Casimir bounds for Fe₅ as a sulfide-bridged cubane with a dangling site

Sites 1, 2, 3 are Fe³⁺ (s = 5/2); sites 4, 5 are Fe²⁺ (s = 2). H = Σ J Sᵢ·Sⱼ over 7 bonds (model values, cm⁻¹):
J = 400 on 1–2, 1–3, 2–3
J = 100 on 1–4, 2–4, 3–4
J = 50 on 4–5
Bound E₀, the lowest of its 5400 energies, by splitting H into solvable pieces.

Bounds are rounded outwards (lower ones down, upper ones up). Gaps, the slack and its shares come from the printed numbers.

If H is a sum of pieces, E₀ is at least the sum of their lowest eigenvalues. S(A) sums the spins on the sites A, so S(A)² = Σ s(s+1) + 2Σ Sᵢ·Sⱼ. Two such spins of sizes a and b, coupled to c (written a ⊗ b → c), have S(A)·S(B) = [c(c+1) − a(a+1) − b(b+1)]/2. Images are under the 6 symmetries generated by (2 3) and (1 2).

Minimizing each bond, E₀ ≥ −3×400×(5/2)×(5/2 + 1) − 3×100×2×(5/2 + 1) − 50×2×(2 + 1) = −12900. That would need S₄·S(1,2,3,5) = −3×7 − 6 = −27, below its minimum −21.

A star is a site with some of its neighbours. A linear program shares the couplings among stars:
  100 S₁·S(2,3,4) ≥ −100×(5/2)×(7 + 1) = −2000; likewise S₂·S(1,3,4) and S₃·S(1,2,4)
  100 S₁·S(2,3) ≥ −100×(5/2)×(5 + 1) = −1500; likewise S₂·S(1,3) and S₃·S(1,2)
  50 S₄·S₅ ≥ −50×2×(2 + 1) = −300
Pairs in several pieces get their full J: 4×100 = 400 on 1–2 (and pairs equivalent by symmetry). So E₀ ≥ −3×2000 − 3×1500 − 300 = −10800. No weights do better: ⟨Sᵢ·Sⱼ⟩ = −7.5 on 1–2, 1–3, 2–3; −5 on 1–4, 2–4, 3–4; −6 on 4–5 obeys all such inequalities at this energy. But it makes S(1,2,3,4)² = 32.25 + 2×(−3×7.5 − 3×5) = −42.75, below its minimum 0.75.

Adding triangles and tetrahedra:
  50 S(1,2,3,4)² ≥ 50×(1/2)×(3/2) = 37.5
  150 S(1,2,3)² ≥ 150×(1/2)×(3/2) = 112.5
  50 S₄·S₅ ≥ −50×2×(2 + 1) = −300
Pairs in several pieces get their full J: 300 + 100 = 400 on 1–2. Subtract the squares' s(s+1) terms, 600×8.75 + 50×6 = 5550. So E₀ ≥ 37.5 + 112.5 − 300 − 5550 = −5700. Bicliques such as S(1,2)·S(3,4) gain nothing.

S(A)², S(B)² and S(A)·S(B) commute, so mixed pieces are solvable too, bonded or not:
  25 S(1…5)² ≥ 25×(1/2)×(3/2) = 18.75
  50 S₄·S(1,2,3) + 50 S(1,2,3)² is least at 2 ⊗ 3/2 → 1/2: 50×(−4.5) + 50×3.75 = −37.5
  −50 S₅·S(1,2,3) + 125 S(1,2,3)² is least at 2 ⊗ 1/2 → 5/2: −50×1 + 125×0.75 = 43.75
Pairs in several pieces get their full J: 250 + 100 + 50 = 400 on 1–2; 2×50 = 100 on 1–4; 50 − 50 = 0 on 1–5. Subtract the squares' s(s+1) terms, 600×8.75 + 50×6 = 5550. So E₀ ≥ 18.75 − 37.5 + 43.75 − 5550 = −5525.

Any state's mean energy bounds E₀ from above. A collinear state with 2, 4 down frustrates 1–3, 2–4 and gives −2×2500 − 2×500 − 200 + 500 + 2500 = −3200. In a coupled state Sᵢ acts as gᵢS(A) (projection theorem), with g = 1 at first. Joining A to B adds the energy K times the product S(A)·S(B), where K = Σ J gᵢgⱼ over the bonds between them:
  S₁ with S₃, 5/2 ⊗ 5/2 → 3: product (12 − 8.75 − 8.75)/2 = −2.75, K = 400, energy −1100; g scales by 1/2 and 1/2.
  S(1,3) with S₂, 3 ⊗ 5/2 → 1/2: product (0.75 − 12 − 8.75)/2 = −10, K = 2×400×(1/2) = 400, energy −4000; g scales by (12 − 10)/0.75 = 8/3 and −5/3.
  S(1,2,3) with S₄, 1/2 ⊗ 2 → 3/2: product (3.75 − 0.75 − 6)/2 = −1.5, K = 2×100×(4/3) + 100×(−5/3) = 100, energy −150; g scales by (0.75 − 1.5)/3.75 = −1/5 and 6/5.
  S(1,2,3,4) with S₅, 3/2 ⊗ 2 → 1/2: product (0.75 − 3.75 − 6)/2 = −4.5, K = 50×(6/5) = 60, energy −270.
So E₀ ≤ −1100 − 4000 − 150 − 270 = −5520, with S = 1/2.

method | certified E₀ | relative gap to −5522.47
7 bonds | ≥ −12900.0 | 134%
+ 23 stars | ≥ −10800.0 | 95.6%
+ 5 triangles and tetrahedra | ≥ −5700.0 | 3.2%
+ 3 bicliques | ≥ −5700.0 | 3.2%
3 pieces as above | ≥ −5525.0 | 0.046%
SDP, ⟨O†O⟩ ≥ 0 for O linear in the spins (4 moments, <0.1 s) | ≥ −5625.1 | 1.9%
SDP, O quadratic (20 moments, <0.1 s) | ≥ −5552.5 | 0.54%
collinear | ≤ −3200.0 | 42%
coupled | ≤ −5520.0 | 0.045%
diagonalization (blocks ≤ 95, <0.1 s) | −5522.48 to −5522.47 | 0

Uncertified ⟨Sᵢ·Sⱼ⟩, averaged over images, in one of the degenerate ground states (coupled state in brackets): −4.25 (−4.25) on 1–2, −0.49 (−0.50) on 1–4, −5.50 (−5.40) on 4–5. The last split's slack, −5522.47 + 5525 = 2.53, divides among its pieces by how far their means in that state (from unrounded correlations) exceed their minima:
piece | mean | minimum | share with images
50 S₄·S(1,2,3) + 50 S(1,2,3)² | −36.24 | −37.5 | 50%
−50 S₅·S(1,2,3) + 125 S(1,2,3)² | 45.01 | 43.75 | 50%
25 S(1…5)² | 18.75 | 18.75 | 0%

Diagonalization finds S = 1/2 for the ground state. It puts other total spins, led by 3/2, above −5439.6, so at least 82.87 cm⁻¹ higher.